An electron outside a charged metal sphere

The sphere has radius a = 7 and charge 1, and the electron has ℓ = 0. At height z, with the centrifugal term included, v = 0.25/z − 0.25/(z + 14) − 3.5/(z + 7)² + 1/(z + 7). In atomic units H = −½ d²/dz² + V on the continuum z > 0, with a hard wall at 0 and V = −v. Enclose E, the second level.

Bounds are rounded outwards (lower ones down, upper ones up). Gaps come from the printed numbers.

Near 0, v ≈ 0.25/z + 3/56, and far out v ≈ 1/(z + 7) + 171.5/(z + 7)⁴.

Some values, each from the unrounded v:
z | z·v | V
0.5 | 0.277 | −0.554
2 | 0.355 | −0.177
4 | 0.442 | −0.111
8 | 0.568 | −0.0710
10 | 0.613 | −0.0613
20 | 0.748 | −0.0374
40 | 0.853 | −0.0213
80 | 0.920 | −0.0115

Temple's E ≥ ⟨H⟩ − variance/(ρ − ⟨H⟩) needs a floor ρ under all but two levels. Counting nodes in a staircase below V gives ρ = −0.0222.

Lehmann's and Ritz's bounds from z (1 + (α − 0.25)z)exp(−αz), with a geometric sequence of α chosen afresh in each row. The moments (uncertified) are Ritz's, and the variance is that of the mixture with the highest Temple bound. Gaps are relative to the binding at the best upper bound.
functions | first α | ratio | ⟨z⟩ | ⟨v⟩ | variance | lower | upper | gap/binding | seconds, given the α
2 | 0.2 | 1.2 | 17.3 | 0.0508 | 4.9e-6 | −0.03569 | −0.03530 | 0.011 | 0.01
3 | 0.17 | 1.2 | 15.6 | 0.0559 | 3.0e-6 | −0.035676 | −0.035617 | 0.0017 | 0.01
4 | 0.2 | 1.2 | 15.5 | 0.0559 | 2.6e-7 | −0.0356305 | −0.0356269 | 1.0e-4 | 0.02
6 | 0.2 | 1.2 | 15.5 | 0.0559 | 1.2e-8 | −0.03562944 | −0.03562929 | 4.2e-6 | 0.02
9 | 0.2 | 1.2 | 15.5 | 0.0559 | 3.5e-10 | −0.0356293578 | −0.0356293487 | 2.6e-7 | 0.03

So −0.0356293578 ≤ E ≤ −0.0356293487. Half of the variance comes from z < 19 with two functions, and from z < 40 with 9. The state is bound by about 970 meV, 0.82 nm above the wall on average.

Varying a:
a | lower | upper
2.45 | −0.054074 | −0.054073
4.9 | −0.041405 | −0.041404
7 | −0.035630 | −0.035629
9.8 | −0.030725 | −0.030724
19.6 | −0.022365 | −0.022364